The one-dimensional soft-Coulomb model of He₂²⁺

Two electrons on a continuous line repel by w(r) = 1/√(r² + 1), in atomic units. Fixed nuclei of charges 2 and 2 at x = −0.75 and 0.75 attract each with v(x) = −2/√((x + 0.75)² + 1) − 2/√((x − 0.75)² + 1). E is the lowest singlet. Nuclear repulsion is not included.

Bounds, including those on v, orbital energies and Onsager's cost, are rounded outwards (lower ones down, upper ones up). Gaps and the percentage recovered come from the printed numbers.

Cutting the line at ±6 with Neumann conditions can only lower E, and v ≥ −0.668 outside. With one or two electrons out there, their repulsion dropped and the rest bounded as below, the energy is at least −2.838 − 0.668 = −3.506 or −2 × 0.668 = −1.336. So a lower bound for |x| < 6 holds on the whole line, up to −3.506.

At the nuclei, v(0.75) = −2/√3.25 − 2 = −3.109. Inside the cuts, orbitals 1 to 5 have energies of at least −2.838, −2.040, −1.370, −0.983, −0.760. Dropping w gives E ≥ −2 × 2.838 = −5.676.

Onsager: w is positive definite, so the two electrons with countercharges 0.9 and 0.9 at −0.75 and 0.75 have energy ≥ 0, self-terms included. In place of their repulsion, v becomes −1.1/√((x + 0.75)² + 1) − 1.1/√((x − 0.75)² + 1), at a cost of ½(2 + 0.9² + 0.9²)w(0) + 0.81w(1.5) ≤ 2.260. The new levels inside the cuts give E ≥ −2 × 1.486 − 2.260 = −5.232, recovering 60% of w's effect (about 0.742).

A preliminary trial state gives E ≤ −4.93. Bazley's inequality w ≥ P[P(w + c)⁻¹P]⁻¹P − c holds for any projection P and shift c > 0. If P keeps the orbital products with energy under the cutoff −4.93 + c, all others stay at or above −4.93, and a finite matrix gives the bound. For the orbitals (1,1) alone, ⟨w⟩ ≈ 0.765 would become 1/0.6960 − 0.7 ≈ 0.737 at c = 0.7. The cutoff −4.23 keeps (1,1) and (1,2), where 1/(w + 0.7) ≈ [[0.696, 0], [0, 0.705]]. From unrounded entries and orbital energies, H becomes [[−4.939, 0], [0, −4.158]], which gives −4.939. The final trial state's main configurations in the first eight orbitals have these uncertified weights.
orbitals | energy | in that matrix's lowest state | in the final trial state (hard-wall orbitals)
(1,1) | −2 × 2.838 = −5.676 | 1.0000 | 0.9837
(1,3) | −2.838 − 1.370 = −4.208 | left out | 0.0082
(2,2) | −2 × 2.040 = −4.080 | left out | 0.0071
(1,5) | −2.838 − 0.760 = −3.598 | left out | 0.0004
(2,4) | −2.040 − 0.983 = −3.023 | left out | 0.0002
all others | – | under 0.0005 | 0.0004

Rayleigh–Ritz with walls at ±6 gives upper bounds, and gaps are relative to w's effect, 0.742.
c | cutoff | Neumann states | lower | upper | gap | time
0.7 | −4.23 | 2 | −4.939 | −4.910 | 3.9% | 30 ms
1.5 | −3.43 | 6 | −4.9349 | −4.9320 | 0.39% | 30 ms
3 | −1.93 | 20 | −4.93398 | −4.93339 | 0.080% | 30 ms
10 | 5.07 | 107 | −4.933809 | −4.933797 | 0.0016% | 40 ms
So −4.933809 ≤ E ≤ −4.933797. The trial state has ⟨w⟩ ≈ 0.715 and largest natural occupations 1.984, 0.015, 0.001, under 0.001, with 1.00 and 1.00 electrons nearest to x = −0.75 and 0.75.

Moving the two nuclei gives:
distance | nuclear repulsion | that plus E
0.5 | 4w(0.5) = 3.5777 | [−1.94170, −1.94169]
1 | 4w(1) = 2.8284 | [−2.43857, −2.43856]
1.5 | 4w(1.5) = 2.2188008 | [−2.715009, −2.714996]
2 | 4w(2) = 1.7889 | [−2.80255, −2.80254]
3 | 4w(3) = 1.2649 | [−2.77568, −2.77566]
So along this path the total has a local minimum between 1.5 and 3.